Counting the bound states of a sech-type well in four-dimensional hyperbolic space

(a) A particle in four-dimensional hyperbolic space of curvature −1 has H = −∇² + V with V = −8 sech²r − 2 sech⁶r (ħ²/2m = 1), where r is the distance from a fixed point. How many levels E₀ < E₁ < … lie below the continuum among radial states? Also enclose the highest of them.
(b) As in (a), with V = −8 sech²r − 6 sech⁶r.

Bounds are rounded outwards (lower ones down, upper ones up). Gaps and percentages come from the rounded numbers as printed.

(a) All levels below are those among radial states. Here ∇²ψ = ψ″ + 3ψ′ coth r, with weight sinh³r. Put y = sech²r ∈ (0, 1], so that y′ = −2y tanh r, tanh²r = 1 − y and V = −8y − 2y³. The continuum starts at 9/4, which is also the min–max value of any level that doesn't exist.

The Pöschl–Teller potential V₀ = −12y has levels eₙ = 9/4 − (3/2 − 2n)² for n < 3/4, and a continuum from 9/4. Since
  V − V₀ = 4y − 2y³ = y(1 − y)(2 + 2y) + 2y ≥ 0
min–max gives E₁ ≥ 9/4. So there is at most one level among radial states.

The state ψ = (sech r)^a has ⟨yⁿ⁺¹⟩/⟨yⁿ⟩ = (2a + 2n − 3)/(2a + 2n + 1), and kinetic energy 4a²/(2a + 1). So ⟨H⟩ = 4a²/(2a + 1) − 8(2a − 3)/(2a + 1) − 2(2a − 1)(2a − 3)/((2a + 3)(2a + 5)), which has a minimum near a = 2.54, and a = 5/2 gives E₀ ≤ 25/6 − 8/3 − 1/5 = 13/10 = 1.3. That is below 9/4, so the count among radial states is exactly one.

For real W(r), integrating ‖ψ′ + Wψ‖² by parts gives H = A†A + U, with A = d/dr + W and U = V + div W − W², where div W = W′ + 3W coth r. As A†A ≥ 0, E₀ ≥ inf U, and a number lies under U if the difference can be written with no negative term. With W = (a + by + ky²) tanh r, U = 3a − a² + (a² − 2ab + a + b − 8)y + (2ab − 2ak − b² + 3b − k)y² + (2ak + b² − 2bk + 5k − 2)y³ + (2bk − k²)y⁴ + k²y⁵, and inf U is largest near a = 2.48, b = 0.157 and k = 0.194. For W = (99/40 + 13y/80 + 3y²/16) tanh r,
  div W = 297/40 + 211y/80 + 3y²/10 + 15y³/16 and W² = 9801/1600 − 4257y/800 + 961y²/6400 − 5719y³/6400 − 33y⁴/1280 − 9y⁵/256
  U = 2079/1600 − 33y/800 + 959y²/6400 − 1081y³/6400 + 33y⁴/1280 + 9y⁵/256
  U − 259/200 = (y − 1/5)²[(y − 4/5)²(123/1280 + 9y/256) + (1/40 − 37y/1600)] + (183/200000 − 19y/40000) ≥ 0
so E₀ ≥ 259/200 = 1.295.

So 1.2950 ≤ E₀ ≤ 1.3000, a gap of 0.52% of its binding energy (0.953). Numerically (uncertified) E₀ ≈ 1.29713. On the same scale the lower bound misses it by 0.22%, and the upper by 0.30%.

(b) Put y = sech²r ∈ (0, 1], so that y′ = −2y tanh r, tanh²r = 1 − y and V = −8y − 6y³.

The Pöschl–Teller potential V₀ = −63y/4 has levels eₙ = 9/4 − (2 − 2n)² for n < 1, and a continuum from 9/4. Since
  V − V₀ = 31y/4 − 6y³ = y(1 − y)(6 + 6y) + 7y/4 ≥ 0
min–max gives E₁ ≥ 9/4. So there is at most one level among radial states.

The state ψ = (sech r)^a has ⟨yⁿ⁺¹⟩/⟨yⁿ⟩ = (2a + 2n − 3)/(2a + 2n + 1), and kinetic energy 4a²/(2a + 1). So ⟨H⟩ = 4a²/(2a + 1) − 8(2a − 3)/(2a + 1) − 6(2a − 1)(2a − 3)/((2a + 3)(2a + 5)), which has a minimum near a = 2.94, and a = 3 gives E₀ ≤ 36/7 − 24/7 − 10/11 = 62/77 < 0.806. That is below 9/4, so the count among radial states is exactly one.

With W = (a + by) tanh r, U = 3a − a² + (a² − 2ab + a + b − 8)y + (2ab − b² + 3b)y² + (b² − 6)y³, and inf U is largest near a = 2.55 and b = 1.12. For W = (5/2 + 7y/6) tanh r,
  div W = 15/2 + 11y/3 + 7y²/2 and W² = 25/4 − 5y/12 − 161y²/36 − 49y³/36
  U = 5/4 − 47y/12 + 287y²/36 − 167y³/36
  U − 19/30 = 37/60 − 47y/12 + 287y²/36 − 167y³/36 = (y − 1/3)²(30707/6588 − 167y/36) + (40/183)(y − 121/180)² ≥ 0
so E₀ ≥ 19/30 > 0.633.

So 0.633 ≤ E₀ ≤ 0.806, a gap of 12% of its binding energy (1.46). Numerically (uncertified) E₀ ≈ 0.7855. On the same scale the lower bound misses it by 10%, and the upper by 1.4%.